A two-dimensional exciton near a dielectric interface in a magnetic field

At the distance d = 0.5 begins a medium with 9 times the permittivity, so v = 1/r − 0.8/√(r² + 1). In excitonic units the relative motion in the continuum plane has H = −½∇² + V, with V = −v + 0.005r² for equal masses and zero pseudomomentum in a field B = 0.2. Enclose E, the second level with angular momentum m = 2.

Bounds are rounded outwards (lower ones down, upper ones up), and coefficients so as to raise the parabola. Gaps and percentages come from the printed numbers.

On radial functions, with measure r dr, H = −½(d²/dr² + (1/r)d/dr) + 2/r² + V. Near 0, v ≈ 1/r − 0.8, and far out v ≈ 0.2/r + 0.4/r³. Since V ≥ −1/r, the Coulomb level with one node, n = 7/2, gives E ≥ −1²/(2·3.5²) = −2/49. V is concave in r², so it lies below the parabola −0.0457 + 0.005327r² that touches at r = 7. Its frequency is ω = √0.010654, so E ≤ −0.0457 + 5ω ≤ 0.4704.

Some values, each from the unrounded v:
r | r·v | V | parabola
0.2 | 0.843 | −4.22 | −0.0455
0.6 | 0.588 | −0.979 | −0.0438
2 | 0.284 | −0.122 | −0.0244
3 | 0.241 | −0.0354 | 0.00224
5 | 0.216 | 0.0819 | 0.0875
6 | 0.211 | 0.145 | 0.146
10 | 0.204 | 0.480 | 0.487
20 | 0.201 | 1.99 | 2.09
30 | 0.200 | 4.49 | 4.75

Temple's E ≥ ⟨H⟩ − variance/(ρ − ⟨H⟩) needs a floor ρ under all but two levels of m = 2. Counting nodes in a staircase below V gives ρ = 0.646.

Lehmann's and Ritz's bounds from r² (1 + (α − 0.4)r)exp(−αr), with a geometric sequence of α chosen afresh in each row. The moments (uncertified) are Ritz's, and the variance is that of the mixture with the highest Temple bound. Gaps are relative to the last ⟨v⟩.
functions | first α | ratio | ⟨r⟩ | ⟨v⟩ | variance | lower | upper | gap/⟨v⟩ | seconds, given the α
2 | 0.63 | 1.3 | 6.80 | 0.0563 | 0.025 | 0.32 | 0.51 | 4.0 | 0.009
3 | 0.75 | 1.3 | 6.41 | 0.0505 | 0.0094 | 0.418 | 0.470 | 1.1 | 0.01
4 | 0.9 | 1.2 | 6.31 | 0.0496 | 0.0042 | 0.440 | 0.460 | 0.42 | 0.01
6 | 0.7 | 1.2 | 6.40 | 0.0479 | 9.0e-4 | 0.4509 | 0.4551 | 0.088 | 0.02
9 | 0.6 | 1.2 | 6.37 | 0.0479 | 2.2e-4 | 0.45334 | 0.45402 | 0.014 | 0.02
13 | 0.4 | 1.2 | 6.36 | 0.0479 | 7.0e-5 | 0.45371 | 0.45390 | 0.0040 | 0.03
18 | 0.3 | 1.2 | 6.36 | 0.0479 | 2.6e-6 | 0.453859 | 0.453871 | 2.5e-4 | 0.03

So 0.453859 ≤ E ≤ 0.453871. Half of the variance comes from r < 7.4 with two functions, and from r < 12 with 18. Relative to ⟨v⟩, the earlier lower bound falls short of the best upper one by 1030% (Coulomb).

Varying d:
d | parabola | lower | upper
0.175 | 0.4714 | 0.45977 | 0.45996
0.35 | 0.4711 | 0.45708 | 0.45728
0.5 | 0.4704 | 0.453859 | 0.453871
0.7 | 0.4694 | 0.44817 | 0.44834
1.4 | 0.4632 | 0.426178 | 0.426275